A particle on the complete bipartite graph of 3 + 3 sites with three leads

A particle hops with amplitude −1 along the bonds 1–4, 1–5, 1–6, 2–4, 2–5, 2–6, 3–4, 3–5, 3–6, and along semi-infinite chains: one at site 3, one at site 4 and one at site 6. The graph's sites have energies ε, and the chains' sites 0. Is the bottom of the spectrum, E₀, a bound state below the band edge −2?
  (a) ε = (1, 1, 2, 0, 1, 3)
  (b) ε = (0, 0, 0, 0, 0, 0)
  (c) ε = (0, 0, 0, 1, 0, 1)
  (d) ε = (0, 1, 0, 0, 0, 0)

Bounds are rounded outwards (lower ones down, upper ones up). Percentages come from the rounded numbers as printed.

(a) No hopping is positive, so for any positive ψ, H minus the ratios Hψ/ψ is a sum of squares. The least ratio is therefore a lower bound, even if ψ is not normalizable. Let ψ change by a factor x with each step out along a chain, where the ratio is then −x − 1/x. With x = 3/5 and ψ = (11, 11, 10, 19, 10, 7), Hψ on the graph is
  11 − 19 − 10 − 7 = −25, 11 − 19 − 10 − 7 = −25, 20 − 19 − 10 − 7 − 6 = −22, −11 − 11 − 10 − 57/5 = −217/5, 10 − 11 − 11 − 10 = −22, 21 − 11 − 11 − 10 − 21/5 = −76/5
The least ratio is −217/95 there and −34/15 outside, so E₀ ≥ −217/95 ≥ −2.2843.

For an upper bound, take x = 3/5 and ψ = (5, 5, 4, 8, 4, 3). A chain at site i has the amplitudes ψᵢx, ψᵢx², …, which add ψᵢ²x²/(1 − x²) to the squared norm and −2ψᵢ²x/(1 − x²) to the energy. Over the chains Σψᵢ² = 89, so ⟨H⟩ = [−2(40 + 20 + 15 + 40 + 20 + 15 + 32 + 16 + 12) + 25 + 25 + 32 + 16 + 27 − 89·(15/8)]/[155 + 89·(9/16)] = −7390/3281 ≤ −2.2523. As that is below −2, the particle binds.

Hence −2.2843 ≤ E₀ ≤ −2.2523, a gap of 13% of the trial state's binding energy (2.2523 − 2 = 0.2523). Numerically (uncertified) E₀ ≈ −2.2582, so the lower bound has 82% of the slack.

(b) With x = 4/11 and ψ = (19, 19, 22, 21, 19, 21), Hψ is
  −21 − 19 − 21 = −61, −21 − 19 − 21 = −61, −21 − 19 − 21 − 8 = −69, −19 − 19 − 22 − 84/11 = −744/11, −19 − 19 − 22 = −60, −19 − 19 − 22 − 84/11 = −744/11
The least ratio is −248/77 there and −137/44 outside, so E₀ ≥ −248/77 ≥ −3.2208.

For an upper bound, take x = 1/3 and ψ = (7, 7, 8, 8, 7, 8). Over the chains Σψᵢ² = 192, so ⟨H⟩ = [−2(56 + 49 + 56 + 56 + 49 + 56 + 64 + 56 + 64) − 192·(3/4)]/[339 + 192·(1/8)] = −1156/363 ≤ −3.1845. As that is below −2, the particle binds.

Hence −3.2208 ≤ E₀ ≤ −3.1845, a gap of 3.1% of the trial state's binding energy (3.1845 − 2 = 1.1845). Numerically E₀ ≈ −3.1862, so the lower bound has 95% of the slack.

(c) With x = 2/5 and ψ = (11, 11, 13, 10, 12, 10), Hψ is
  −10 − 12 − 10 = −32, −10 − 12 − 10 = −32, −10 − 12 − 10 − 26/5 = −186/5, 10 − 11 − 11 − 13 − 4 = −29, −11 − 11 − 13 = −35, 10 − 11 − 11 − 13 − 4 = −29
The least ratio is −35/12 there and −29/10 outside, so E₀ ≥ −35/12 ≥ −2.9167.

For an upper bound, take x = 2/5 and ψ = (7, 7, 8, 6, 8, 6). Over the chains Σψᵢ² = 136, so ⟨H⟩ = [−2(42 + 56 + 42 + 42 + 56 + 42 + 48 + 64 + 48) + 36 + 36 − 136·(20/21)]/[298 + 136·(4/21)] = −9844/3401 ≤ −2.8944. As that is below −2, the particle binds.

Hence −2.9167 ≤ E₀ ≤ −2.8944, a gap of 2.5% of the trial state's binding energy (2.8944 − 2 = 0.8944). Numerically E₀ ≈ −2.8978, so the lower bound has 85% of the slack.

(d) With x = 3/8 and ψ = (16, 12, 18, 17, 15, 17), Hψ is
  −17 − 15 − 17 = −49, 12 − 17 − 15 − 17 = −37, −17 − 15 − 17 − 27/4 = −223/4, −16 − 12 − 18 − 51/8 = −419/8, −16 − 12 − 18 = −46, −16 − 12 − 18 − 51/8 = −419/8
The least ratio is −223/72 there and −73/24 outside, so E₀ ≥ −223/72 ≥ −3.0973.

For an upper bound, take x = 1/3 and ψ = (6, 5, 7, 7, 6, 7). Over the chains Σψᵢ² = 147, so ⟨H⟩ = [−2(42 + 36 + 42 + 35 + 30 + 35 + 49 + 42 + 49) + 25 − 147·(3/4)]/[244 + 147·(1/8)] = −6442/2099 ≤ −3.0690. As that is below −2, the particle binds.

Hence −3.0973 ≤ E₀ ≤ −3.0690, a gap of 2.6% of the trial state's binding energy (3.069 − 2 = 1.069). Numerically E₀ ≈ −3.0762, so the lower bound has 75% of the slack.